Beyond T2 with three-electron density matrices: H₂GeNH, (6e, 6o)

The model geometry is planar Cs, with these bond lengths in Å: Ge–N 1.70; N–H1 1.02; Ge–H2 1.53; Ge–H3 1.55. Angles: H2–Ge–N 117°, H3–Ge–N 130°, H1–N–Ge 114°. Dihedral: H2–Ge–N–H1 180°. H is the Coulomb Hamiltonian of 6 electrons in the 6 natural orbitals of a ¹A′ CASSCF/cc-pVDZ solution, with 18 inner orbitals (14 a′, 4 a″) kept full. This finite model is defined by its integrals in double precision, and its lower bounds say nothing about the continuum.

Orbitals (Cs labels; main atomic weights):
1 (a′): σ(Ge–H3); H3 1s 42%, Ge 4s 25%, Ge 4p 23%
2 (a′): σ(Ge–N); N 2p 59%, Ge 4p 22%
3 (a″): π(Ge–N); N 2p 62%, Ge 4p 37%
4 (a″): π*(Ge–N); Ge 4p 60%, N 2p 37%
5 (a′): σ*(Ge–N, Ge–H3); Ge 4s 35%, N 2p 22%, H3 1s 19%
6 (a′): σ*(Ge–N, Ge–H3); Ge 4p 46%, H3 1s 23%, non-valence 19%

The determinant Φ with occupations |222000⟩ lies at −2131.4514 hartree. E is H's lowest singlet eigenvalue, in millihartree (mEh) from there, and −E will be called the correlation energy. How much of the gap that the two-electron conditions leave do the four three-electron conditions close, and which of them matter?

Energy bounds are rounded outwards (lower ones down, upper ones up). The gaps and percentages that follow come from the printed numbers.

⟨H⟩ is linear in the one- and two-electron density matrices (the moments), so its minimum under conditions that every state obeys is a lower bound, here certified in interval arithmetic. The minimizing moments are called the optimum. With annihilators a, occupations n = a†a and their total N, ⟨B†B⟩ ≥ 0 for any linear combination B of monomials aa (D), a†a† (Q) or a†a (G). For aaa (T1) or a†aa (T2), the three-electron terms cancel in ⟨B†B + BB†⟩ ≥ 0. The moments are spin-invariant, and obey the sum rules ⟨X(N − 6)⟩ = ⟨XS_z⟩ = 0 for X = 1 or a†a.

Full CI (95 ¹A′ functions) gives a state Ψ with the leading weights |222000⟩ 0.924, |220200⟩ 0.035, |211110⟩ 0.015, |202020⟩ 0.0066, |112011⟩ 0.0038, |022020⟩ 0.0027. Ψ proves E ≤ −85.6602 and is numerically exact, so a lower bound's gap to that is its own slack. With two-electron moments alone:
conditions | E ≥ | gap | gap over −E | seconds
DQG | −90.37 | 4.7098 | 5.5% | 0.1
DQG+T1 | −87.449 | 1.7888 | 2.1% | 0.3
DQG+T1+T2 | −85.981 | 0.3208 | 0.37% | 1

T1 and T2 each ask only that a sum of two squares be positive. With three-electron moments as further unknowns, each square can be held positive alone: ⟨B†B⟩ ≥ 0 for B of type aaa (D3) and a†a†a† (Q3), which add up to T1, and a†aa (E3) and a†a†a (F3), which add up to T2. The sum rules, now also with X = a†a†aa, tie the 20 electron triples to the 15 pairs. The unknowns grow from 204 to 1,579, and the new conditions are matrices of these sizes, by spatial symmetry.
operators | a′ | a″
D3, Q3, spin 1/2 | 36 | 34
D3, Q3, spin 3/2 | 8 | 12
E3, F3, spin 1/2 | 112 | 104
E3, F3, spin 3/2 | 44 | 46

Each line below adds some of them to DQG+T1+T2. An eigenvalue is the least value of a condition's mean square over B with coefficients of norm 1, and the last column has those below −10⁻⁵ of the conditions left out, at the optimum found. That optimum is uncertified. Its three-electron moments do not enter ⟨H⟩ and need not be unique, so one violated inequality can sometimes be mended at no cost, even where the whole condition cannot.
added | E ≥ | gap over −E | share of the DQG+T1+T2 gap closed | seconds | eigenvalues
D3 and Q3 | −85.980 | 0.37% | 0.3% | 6.9 | E3 −0.0027, F3 −0.0029
E3 | −85.6770 | 0.020% | 95% | 8.4 | Q3 −0.00012, F3 −0.00020
F3 | −85.6796 | 0.023% | 94% | 8.4 | D3 −0.00008, E3 −0.00014
E3 and F3 | −85.6619 | 0.0020% | 99.5% | 11 | –
all four | −85.6617 | 0.0018% | 99.5% | 12 | –

With D3 and Q3, the optimum violates F3, for example on orbitals 1 [σ(Ge–H3)], 2 [σ(Ge–N)], 3 [π(Ge–N)], 4 [π*(Ge–N)] and 5, 6 [σ*(Ge–N, Ge–H3)]. Take B₁ = a†₄↑a†₅↑a₅↓, B₂ = a†₄↑a†₆↑a₆↓, B₃ = a†₂↑a†₃↑a₅↓ and B₄ = a†₁↑a†₃↑a₅↓.
rounded mean of | Ψ | optimum
B₁†B₁ = (1−n₄↑)(1−n₅↑)n₅↓ = n₅↓ − n₄↑n₅↓ − n₅↑n₅↓ + n₄↑n₅↑n₅↓ | 0.00537 | 0.00514
B₂†B₂ = (1−n₄↑)(1−n₆↑)n₆↓ | 0.00350 | 0.00360
B₃†B₃ = (1−n₂↑)(1−n₃↑)n₅↓ | 0.00103 | 0.00078
B₄†B₄ = (1−n₁↑)(1−n₃↑)n₅↓ | 0.00032 | 0.00036
B₁†B₂ = (1−n₄↑)a†₅↓a†₆↑a₆↓a₅↑ | −0.00327 | −0.00339
B₁†B₃ = n₅↓a†₂↑a†₃↑a₅↑a₄↑ | 0.00143 | 0.00136
B₁†B₄ = n₅↓a†₁↑a†₃↑a₅↑a₄↑ | 0.00025 | 0.00039
B₂†B₃ = a†₆↓a₆↑a₄↑a†₂↑a†₃↑a₅↓ = −a†₂↑a†₃↑a†₆↓a₆↑a₅↓a₄↑ | 0.00002 | −0.00015
B₂†B₄ = a†₆↓a₆↑a₄↑a†₁↑a†₃↑a₅↓ = −a†₁↑a†₃↑a†₆↓a₆↑a₅↓a₄↑ | 0.00001 | −0.00004
B₃†B₄ = −(1−n₃↑)n₅↓a†₁↑a₂↑ | 0.00010 | −0.00007
For B = 2B₁ + 2B₂ − 3B₃ − 2B₄, the last column gives ⟨B†B⟩ = 4×0.00514 + 4×0.00360 + 9×0.00078 + 4×0.00036 − 8×0.00339 − 12×0.00136 − 8×0.00039 + 12×0.00015 + 8×0.00004 − 12×0.00007 = −0.00186, against 0.00159 in Ψ. T2 lets this pass, because the optimum's ⟨BB†⟩ is about 12, which makes up for it. Imposing this 4×4 block alone gains next to nothing.

The optima can be compared with Ψ. In this selection, n with no arrow counts both spins, and S is an orbital's spin.
rounded mean of | Ψ | all four | DQG+T1+T2 | DQG
n₁ | 1.978 | 1.978 | 1.978 | 1.975
n₂ | 1.960 | 1.960 | 1.959 | 1.957
n₃ | 1.906 | 1.906 | 1.906 | 1.897
n₄ | 0.094 | 0.094 | 0.094 | 0.104
n₅ | 0.046 | 0.046 | 0.047 | 0.051
n₆ | 0.015 | 0.015 | 0.016 | 0.017
a†₄↑a†₄↓a₃↓a₃↑ | −0.186 | −0.186 | −0.185 | −0.192
a†₅↑a†₅↓a₂↓a₂↑ | −0.084 | −0.084 | −0.086 | −0.088
a†₅↑a†₅↓a₁↓a₁↑ | −0.052 | −0.052 | −0.053 | −0.055
S₃·S₄ | −0.011 | −0.011 | −0.010 | −0.010
S₂·S₅ | −0.009 | −0.009 | −0.009 | −0.011

So −85.6617 ≤ E ≤ −85.6602. The three-electron conditions divide the gap by about 0.3208/0.0015 = 214, for 12 times the run time.